The hyperfine ground state of an organic radical with 21 nuclei

A spin 1/2, S₁, has H = Σ A S₁·I (model values, MHz) with 1 × ¹³C (I = 1/2, A = 50), 3 × ¹H (I = 1/2, A = 15), 4 × ¹H (I = 1/2, A = 8), 1 × ¹⁹F (I = 1/2, A = 4), 6 × ¹⁹F (I = 1/2, A = −10) and 6 × ²H (I = 1, A = −30). Bound the lowest energy E₀.

Bounds are rounded outwards (lower ones down, upper ones up), term by term in the sums for δ. Errors come from the printed bounds.

E₀ is at least the sum of the minima of H's parts, and for spins a ≤ b a dot product lies between −a(b+1) and ab. Nucleus by nucleus, E₀ ≥ −50×(1/2)×(1/2 + 1) − 3×15×(1/2)×(1/2 + 1) − 4×8×(1/2)×(1/2 + 1) − 4×(1/2)×(1/2 + 1) − 6×10×(1/2)×(1/2) − 6×30×(1/2)×1 = −203.25.

Call the groups' total spins S₂ to S₇. A star of bonds has no sign problem, so by Perron–Frobenius the ground state has each at its largest size, K = 1/2 for S₂, 3×1/2 = 3/2 for S₃, 4×1/2 = 2 for S₄, 1/2 for S₅, 6×1/2 = 3 for S₆ and 6×1 = 6 for S₇. Lieb–Mattis gives its total spin, S = |1/2 + 3/2 + 2 + 1/2 − 3 − 6 − 1/2| = 5. The collinear state gives E₀ ≤ −(1/2)×(50×1/2 + 15×3/2 + 8×2 + 4×1/2 + 10×3 + 30×6) = −137.75, and group by group E₀ ≥ −50×(1/2)×(1/2 + 1) − 15×(1/2)×(3/2 + 1) − 8×(1/2)×(2 + 1) − 4×(1/2)×(1/2 + 1) − 10×(1/2)×3 − 30×(1/2)×6 = −176.25.

Slice the couplings into nested layers, each with one coupling to a sum of spins S(…):
  35 S₁·S₂ ≥ −35×(1/2)×(1/2 + 1) = −26.25
  7 S₁·S(2,3) ≥ −7×(1/2)×(2 + 1) = −10.5
  4 S₁·S(2,3,4) ≥ −4×(1/2)×(4 + 1) = −10
  4 S₁·S(2,3,4,5) ≥ −4×(1/2)×(9/2 + 1) = −11
  −10 S₁·S₆ ≥ −10×(1/2)×3 = −15
  −30 S₁·S₇ ≥ −30×(1/2)×6 = −90
So E₀ ≥ −162.75.

The negative couplings give at least −105, and the positive ones can be treated better. For spin 1/2 and A > 0 the ground state has every group up and the central spin down, mixed with single flip-flops. Its energy is −ΣAK/2 − δ, where the secular equation reads δ = Σ A²K/(2ΣAK + 2δ − A). Here 2ΣAK = 131 and A²K = 50²×1/2 = 1250, 15²×3/2 = 337.5, 8²×2 = 128, 4²×1/2 = 8. The right side falls with δ, so upper and lower bounds alternate, starting from half the largest A:
  δ ≤ 25 gives δ ≥ 1250/131 + 337.5/166 + 128/173 + 8/177 ≥ 9.54 + 2.03 + 0.73 + 0.04 = 12.34
  δ ≥ 12.34 gives δ ≤ 1250/105.68 + 337.5/140.68 + 128/147.68 + 8/151.68 ≤ 11.83 + 2.4 + 0.87 + 0.06 = 15.16
  δ ≤ 15.16 gives δ ≥ 1250/111.32 + 337.5/146.32 + 128/153.32 + 8/157.32 ≥ 11.228 + 2.306 + 0.834 + 0.05 = 14.418
  δ ≥ 14.418 gives δ ≤ 1250/109.836 + 337.5/144.836 + 128/151.836 + 8/155.836 ≤ 11.381 + 2.331 + 0.844 + 0.052 = 14.608
So E₀ ≥ −105 − (131/4 + 14.608) = −152.358.

From above, couple spins of sizes a and b to c (a ⊗ b → c), step by step. In a coupled state Sᵢ acts as gᵢS(X) (projection theorem), with g = 1 at first. Joining X to Y adds the energy G times the product S(X)·S(Y), where G = Σ A gᵢgⱼ over the bonds between them:
  Align S(1,7) to 13/2: g = 1/13 for spin 1/2 and 12/13 for spin 6, inner bonds −30×3 = −90.
  Align S(3,4,5) to 4: g = 1/8 for spin 1/2, 3/8 for spin 3/2 and 1/2 for spin 2.
  S(1,7) with S₂, 13/2 ⊗ 1/2 → 6: product (42 − 48.75 − 0.75)/2 = −3.75, G = 50×(1/13) = 50/13, energy −375/26; g scales by (48.75 − 3.75)/42 = 15/14 and −1/14.
  S(1,2,7) with S₆, 6 ⊗ 3 → 9: product (90 − 42 − 12)/2 = 18, G = −10×(15/182) = −75/91, energy −1350/91; g scales by (42 + 18)/90 = 2/3 and 1/3.
  S(1,2,6,7) with S(3,4,5), 9 ⊗ 4 → 5: product (30 − 90 − 20)/2 = −40, G = 15×(5/91)×(3/8) + 8×(5/91)×(1/2) + 4×(5/91)×(1/8) = 405/728, energy −2025/91.
So E₀ ≤ −90 − 375/26 − 1350/91 − 2025/91 < −141.51, with S = 5.

Diagonalizing 775 states certifies −143.817 ≤ E₀ ≤ −143.816 MHz. Measured from the upper end, and relative to the 6.066 that it gains below the collinear state, the errors are 980% for nuclei, 535% for groups, 312% for layers, 141% for δ and 38% for the coupled state. At total Sᶻ = 5, ⟨Sᶻ⟩ ≈ 0.427 for S₁, −0.404 for S₂, −1.240 for S₃, −1.660 for S₄, −0.416 for S₅, 2.838 for S₆ and 5.455 for S₇.